Bounds on the magnetization curve of the spin-1 Heisenberg antiferromagnet on the square-octagon lattice with centred octagons, J = (1, 1/2, 1/4)

Spins 1 sit on the infinite square-octagon lattice with centred octagons. Its 2D cell has five sites (A, B1 to B4), and B4(1,0) is B4 shifted by (1,0) cells. Each cell's 14 bonds form three symmetry classes:
class 1, J₁ = 1: B1–B2, B1–B4(1,0), B2–B3(0,1), B3–B4(1,−1) (making squares)
class 2, J₂ = 1/2: B1–B3, B2–B4 (making dimers)
class 3, J₃ = 1/4: A–B1, A–B1(−1,0), A–B2, A–B2(0,−1), A–B3, A–B3(−1,0), A–B4, A–B4(0,−1) (spokes, making a connected net)
H = Σ J Sᵢ·Sⱼ − h Σ Sᶻᵢ counts each bond once, with ħ = 1. Bound the ground-state energy per site e at every h ≥ 0, and the field h* at which all spins become polarized.

Decimal bounds and ranges are rounded outwards (lower ends down, upper ends up). Gaps come from the rounded bounds.

Let c₁, c₂, c₃ be the mean of ⟨S·S⟩ over each class, and m that of ⟨Sᶻ⟩, which by site letter is m = (1/5)m(A) + (4/5)m(B). Then e = (4/5)c₁ + (1/5)c₂ + (2/5)c₃ − hm. A piece with total spin T has Tᶻ ≤ T, so any rising line under its levels, plotted against T, is an operator inequality in Tᶻ. Averaged over the piece's symmetry copies, it holds for these means in any state. S₁, S₂, … are a piece's spins as listed, and a sum of spins shares its letter with its quantum number.

The bond B1–B2 has levels −2, −1, 1 at T = 0, 1, 2, so c₁ ≥ max[−2, 2m(B) − 2, 4m(B) − 3].
The bond B1–B3 likewise gives c₂ ≥ max[−2, 2m(B) − 2, 4m(B) − 3].
The bond A–B1 likewise gives c₃ ≥ max[−2, m(A) + m(B) − 2, 2m(A) + 2m(B) − 3].
(a) On the triangle {A, B1, B3}, T = S₁+S₂+S₃ gives S₁·S₂ + S₁·S₃ + S₂·S₃ = (1/2)T(T+1) − 3. Its lowest level for each T is −3, −2, 0, 3 at T = 0, 1, 2, 3, and Tᶻ averages to m(A) + 2m(B). So
  c₂ + 2c₃ ≥ max[−3, m(A) + 2m(B) − 3, 2m(A) + 4m(B) − 4, 3m(A) + 6m(B) − 6].
(b) On the square {B1, B3(0,1), B2, B4(1,0)} (opposite corners first), K = S₁+S₂, L = S₃+S₄ and T = K+L give K·L = (1/2)T(T+1) − (1/2)L(L+1) − (1/2)K(K+1). Its lowest level for each T is −6, −5, −3, 0, 4 at T = 0, 1, 2, 3, 4, and Tᶻ averages to 4m(B). So
  4c₁ ≥ max[−6, 4m(B) − 6, 8m(B) − 7, 12m(B) − 9, 16m(B) − 12].
(c) On the 5-site piece {B1, B4(1,0), A, B2, B3}, K = S₄+S₅, L = S₃+K, M = S₂+L and T = S₁+M give 3S₁·M + S₃·K = (3/2)T(T+1) − (3/2)M(M+1) + (1/2)L(L+1) − (1/2)K(K+1) − 4. Its lowest level for each T is −9, −12, −13, −13, −1, 14 at T = 0, 1, 2, 3, 4, 5, and Tᶻ averages to m(A) + 4m(B). So
  6c₁ + 3c₂ + 5c₃ ≥ max[−13, 12m(A) + 48m(B) − 49, 15m(A) + 60m(B) − 61].

Minimizing e under these, with c₁ ≤ 1, c₂ ≤ 1, c₃ ≤ 1, |m(A)| ≤ 1 and |m(B)| ≤ 1, gives a broken line:
h | optimal c₁, c₂, c₃ | optimal m(A), m(B) | e ≥
0 to 1/3 | −3/2, 1, −7/5 | 3/5, 0 | −39/25 − (3/25)h
1/3 to 2/3 | −3/2, 1/3, −1 | 1, 0 | −23/15 − (1/5)h
2/3 to 2 | −17/12, 1/6, −1 | 11/12, 1/12 | −3/2 − (1/4)h
2 to 3 | −5/4, 0, −1/2 | 1, 1/4 | −6/5 − (2/5)h
3 to 9/2 | −3/4, 0, 0 | 1, 1/2 | −3/5 − (3/5)h
9/2 to 11/2 | 0, 1/2, 1/2 | 1, 3/4 | 3/10 − (4/5)h
above 11/2 | 1, 1, 1 | 1, 1 | 7/5 − h
As e is concave in h, and its slope is at least −1, only the corners need proof, each by a positive combination of the inequalities. For example:
  h = 0: e = (1/25)(−c₂) + (8/25)c₁ + (2/25)(6c₁ + 3c₂ + 5c₃) ≥ −1/25 − 12/25 − 26/25 = −39/25
  h = 2: e = (1/5)(c₂ + 2c₃ − 2m(A) − 4m(B)) + (4/5)(c₁ − m(B)) ≥ −4/5 − 6/5 = −2
  h = 11/2: e = (1/2)(−m(A)) + (4/5)(c₁ − 4m(B)) + (1/5)(c₂ + 2c₃ − 3m(A) − 6m(B)) ≥ −1/2 − 12/5 − 6/5 = −41/10

Trial states give upper bounds. In the cone state the spins have azimuth 0° at A, 0° at B1, 180° at B2, 180° at B3, 0° at B4, advancing by 180° and 180° per cell along the axes, and one polar angle θ. So e ≤ −sin²θ + (7/5) cos²θ − h cos θ, which is least at cos θ = (5/24)h, up to 1.
State 1 has each class-1 square at its lowest level with T = Tᶻ = 0, and the other spins up: c₁ = −3/2, c₂ = 0, c₃ = 0 and m = 1/5, so e ≤ −6/5 − (1/5)h.
State 2 has each class-1 square at its lowest level with T = Tᶻ = 1, shared equally by its sites, and the other spins up: c₁ = −5/4, c₂ = 1/16, c₃ = 1/4 and m = 2/5, so e ≤ −71/80 − (2/5)h.
State 3 has each class-1 square at its lowest level with T = Tᶻ = 2, shared equally by its sites, and the other spins up: c₁ = −3/4, c₂ = 1/4, c₃ = 1/2 and m = 3/5, so e ≤ −7/20 − (3/5)h.
State 4 has each class-1 square at its lowest level with T = Tᶻ = 3, shared equally by its sites, and the other spins up: c₁ = 0, c₂ = 9/16, c₃ = 3/4 and m = 4/5, so e ≤ 33/80 − (4/5)h.
State 5 has all spins up: c₁ = 1, c₂ = 1, c₃ = 1 and m = 1, so e ≤ 7/5 − h.

The pieces are added one at a time below. Gaps are relative to 1.200, the size of the trial energy at h = 0. The last column is what the inequalities allow once e is at most the trial energy, before that is rounded.
h | e ≥ from bonds | with (a) | with (b) | with (c) | e ≤ | gap | m over its saturated value
0 | −2.800 | −2.200 | −1.800 | −1.560 | −1.200 (state 1) | 30% | ≤ 0.40
1 | −2.800 | −2.200 | −1.800 | −1.750 | −1.400 (state 1) | 29% | ≤ 0.50
2 | −2.800 | −2.400 | −2.000 | −2.000 | −1.687 (state 2) | 26% | 0.06 to 0.65
3 | −3.000 | −2.600 | −2.400 | −2.400 | −2.150 (state 3) | 21% | 0.20 to 0.77
4 | −3.400 | −3.200 | −3.000 | −3.000 | −2.787 (state 4) | 18% | 0.39 to 0.88
5 | −4.000 | −3.800 | −3.700 | −3.700 | −3.600 (state 5) | 8.3% | 0.60 to 1.00

Above h = 11/2 the lower bound equals the polarized state's energy, so h* ≤ 11/2 = 5.5. The cone is lower than that state up to h = 24/5. Small tilts εu, with u = 0, 1, −1, −1, 1 on A, B1, B2, B3, B4 and reversed with each step along the first or second axis, do better. As Σ(uᵢ − uⱼ)² is 16, 8 and 8 by class, they change a cell's energy by ε²/2 times hΣSᵢuᵢ² − ΣJSᵢSⱼ(uᵢ − uⱼ)² = 4h − 22, which is negative for h < 11/2. So h* = 11/2 exactly.